The low levels of the bare nuclei of AlH₂ with one electron, AlH₂¹⁴⁺

Nuclei 1–3, of charges 1, 13, 1, are fixed in the xy plane with R₁₂ = 3, R₂₃ = 3 and an angle of 118° at 2, which the x axis bisects. An electron in ℝ³, at distances r₁, r₂, r₃ from them, has H = −½Δ − 1/r₁ − 13/r₂ − 1/r₃ in atomic units. Which levels lie below −15.125, and in what order?

Bounds are rounded outwards (lower ones down, upper ones up). Gaps come from the printed bounds.

The point group C₂v makes the sites within {1,3} equivalent. Its 4 symmetry sectors are named here by a function that belongs to each, about the centroid, (s) being the invariant one. The second level of (s) is called 2(s). One s orbital on each of the 3 sites spans 2×(s) and (y), and the 9 p orbitals span 3×(s), 3×(y), 2×(z) and (yz).

Charge 13 alone has shells at −169/2, −169/8 and −169/18, and the others add −0.667 at its site. First-order perturbation theory within each shell is uncertified, and its states, described in brackets, needn't resemble the true ones. Matched to each sector's levels by rank, it puts 1(s) (1s) near −85.17, 2(s) (mostly 2s) near −21.82, 1(y) (2p) near −21.79, 1(z) (2p) near −21.79 and 3(s) (mostly 2p) near −21.76.

By Birman–Schwinger, the levels below −(5.5)²/2 are as many as the eigenvalues above 5.5 of Σ ZᵢPᵢₙ/n, where Zᵢ is site i's charge and Pᵢₙ projects on its shell n of Sturmians (hydrogen orbitals with exponent 5.5) in the inner product of −½Δ + 15.125. Past shell N, replacing 1/n by 0 can only lower that count, and by 1/(N+1) only raise it. The larger count is finite once 15/(N+1) < 5.5, from N = 2 on. Interval arithmetic gives these numbers of levels in each sector, and of states in all:
N | (s) | (y) | (z) | others | states | time
2 | 3–4 | 1–2 | 1 | 0 | 5–7 | 10 ms
3 | 3 | 1 | 1 | 0 | 5 | 10 ms
So exactly 5 states, not counting spin, lie below −15.125.

Moving the exponent from 5.5 until a count changes encloses each level E.
level | N=4 (40 ms) | N=8 (0.1 s) | N=15 (2.8 s) | functions | last gap/(−E)
1(s) | [−89.8, −84.4] | [−87.5, −84.4] | [−86.2, −84.4] | 1052 | 2%
2(s) | [−23.9, −21.1] | [−22.6, −21.1] | [−22.10, −21.67] | 1052 | 2%
3(s) | [−23.9, −21.1] | [−22.6, −21.1] | [−22.0, −21.4] | 1052 | 3%
1(y) | [−23.9, −21.1] | [−22.6, −21.1] | [−22.00, −21.41] | 988 | 3%
1(z) | [−23.9, −21.1] | [−22.6, −21.1] | [−22.00, −21.41] | 868 | 3%
Of 7 pairs of levels in different sectors, these columns order 2, 2 and 2. N = 15 proves 1(s) < (2(s), 3(s), 1(y), 1(z), not fully ordered).

The counts are also what Lehmann's method needs. If (H−λ)(H+15.125) is negative on the span of m independent trial functions of a sector, the top m of its counted levels lie above λ. With Ritz's upper bounds, even-tempered s, p, d and f Gaussians of that symmetry give
1(s) in [−85.1694, −85.1665], 2(s) in [−21.8238, −21.8174] and 3(s) in [−21.7710, −21.7645] (182 functions, 1.5 s);
1(y) in [−21.7993, −21.7943] (139 functions, 1.3 s);
1(z) in [−21.7936, −21.7885] (77 functions, 0.8 s).
Taking the better of each pair of bounds, 1(s) < 2(s) < 1(y) < 1(z) < 3(s).

The first excitation, to 2(s), costs between 63.3 and 63.4. Among the pairs of levels in different sectors that the first-order estimate orders, these bounds confirm 6 and reverse none.

With all lengths times 0.5, N = 15 gives 1(s) in [−86.3, −85.2], 2(s) in [−22.71, −22.42], 1(y) in [−22.54, −22.36], 1(z) in [−22.49, −22.32] and 3(s) in [−22.45, −22.20]. These enclosures don't show that any pair changes order.